Completing the square for H₈⁷⁺ as a twisted square prism

Nuclei 1–4 (charge 1) are at height z = 0.72, 0.84 from the z axis, at azimuths 45/4°, 405/4°, 765/4° and 1125/4°; nuclei 5–8 (charge 1) are at height z = −0.72, 0.84 from the z axis, at azimuths −45/4°, 315/4°, 675/4° and 1035/4°. They are held fixed. An electron in ℝ³, at distances r₁, …, r₈ from them, has H = −½Δ − 1/r₁ − … − 1/r₈ in atomic units. We bound its ground energy E from below by an inequality that holds point by point.

Bounds are rounded outwards (lower ones down, upper ones up). Gaps, and the percentages of them closed, come from the printed numbers.

For any real vector field F, ‖∇ψ + Fψ‖² ≥ 0 shows that E is at least the infimum of W = V + ½div F − ½|F|², V being H's potential. With unit vectors uᵢ pointing away from the nuclei, div uᵢ = 2/rᵢ. So F = u₁ + u₂ + u₃ + u₄ + u₅ + u₆ + u₇ + u₈ cancels V exactly, but reaches |F| = 8 far away and proves only E ≥ −32.

The point group D₄ makes all 8 sites equivalent. The distances are
site | to 1 | to 2 | to 3 | to 4 | to 5 | to 6 | to 7 | to 8
1 | 0 | 1.19 | 1.68 | 1.19 | 1.48 | 1.72 | 2.19 | 2.01

Keep those cusps but let F = Σ fᵢuᵢ weaken with tᵢ = rᵢ/(rᵢ + 1.2). Then V + ½div F = Σ [(fᵢ − Zᵢ)/rᵢ + ½uᵢ·∇fᵢ], Zᵢ being the charges. Tuning the coefficients, and then searching among round ones nearby, gives
f₁ = 1 − 1.9t₁ − 3.6t₁² + 1.5t₁t₂ + 0.4t₁t₃ + 1.9t₁t₄ + 1.6t₁t₅ + 0.9t₁t₆ − 1.5t₁t₇ + 0.1t₁t₈,
and the others by symmetry. Far away every t is 1, so Σ fᵢ = 8×0.4 = 3.2 and W = −5.12. At some nearer points, in floating point, with W from the two rounded columns before it:
point | all tᵢ | all fᵢ | V + ½div F | ½F² | W
centroid | 0.48 0.48 0.48 0.48 0.48 0.48 0.48 0.48 | 0.39 0.39 0.39 0.39 0.39 0.39 0.39 0.39 | −5.951 | 0.000 | −5.951
midway 1–2 | 0.33 0.33 0.53 0.53 0.58 0.55 0.61 0.63 | 0.73 0.70 0.20 0.26 0.13 0.16 0.30 0.33 | −5.179 | 0.577 | −5.756
midway 1–5 | 0.38 0.55 0.60 0.52 0.38 0.52 0.60 0.55 | 0.62 0.19 0.31 0.32 0.62 0.32 0.31 0.19 | −5.206 | 0.656 | −5.862
midway 1–3 | 0.41 0.41 0.41 0.41 0.58 0.58 0.58 0.58 | 0.51 0.51 0.51 0.51 0.23 0.23 0.23 0.23 | −5.604 | 0.305 | −5.909
midway 1–6 | 0.42 0.46 0.58 0.56 0.46 0.42 0.56 0.58 | 0.55 0.39 0.24 0.30 0.39 0.55 0.30 0.24 | −5.404 | 0.532 | −5.936
At a nucleus W stays finite, but can depend on the direction of approach: −5.13 ± 0.53 at 1. The lowest value that a search finds is −5.951, at the distances 1.1, 1.1, 1.1, 1.1, 1.1, 1.1, 1.1, 1.1 from the nuclei. Points prove nothing between them, so interval arithmetic covers space, up to symmetry, with about 80000 boxes, and proves W ≥ −5.96 in all of them and beyond. Hence E ≥ −5.96.

W is concave in the coefficients, so tuning them is a convex problem. The proved floors below come from unrounded coefficients, tuned with a penalty on their size and a margin far away to spare boxes; the last column is the optimum without those, on sample points and uncertified. If ten million boxes give no proof, the penalty is raised, and the table counts only the last try. Gaps are measured from the top of −5.7898 ≤ E ≤ −5.7882, which 16 Sturmian shells give in 1.8 s.
terms in fᵢ | coefficients | E ≥ | gap/(−E) | boxes | time | optimum
tᵢ | 1 | −7.92 | 37% | 1000 | 0.3 s | −7.86
up to tᵢ² | 2 | −7.92 | 37% | 1000 | 0.2 s | −7.85
up to tᵢ⁴ | 4 | −6.28 | 8.5% | 30000 | 0.3 s | −6.27
up to tᵢ², tᵢtⱼ | 9 | −5.93 | 2.4% | 600000 | 4.3 s | −5.92
up to tᵢ³, tᵢtⱼ | 10 | −5.839 | 0.88% | 3000000 | 23 s | −5.837
up to tᵢ⁴, tᵢtⱼ, tᵢ²tⱼ, tᵢtⱼ² | 25 | −5.807 | 0.32% | 8000000 | 55 s | −5.805

From the optimum −7.85, two more powers of tᵢ close 77% of the gap, and the products tᵢtⱼ instead close 94%. Leaving out one product and its symmetric partners lowers the optimum −5.92 to −5.98 for t₁t₂ (1.19 apart), but widens the fourth row's optimal gap by under a fifth for t₁t₃ (1.68 apart), t₁t₅ (1.48 apart), t₁t₆ (1.72 apart), t₁t₇ (2.19 apart) or t₁t₈ (2.01 apart).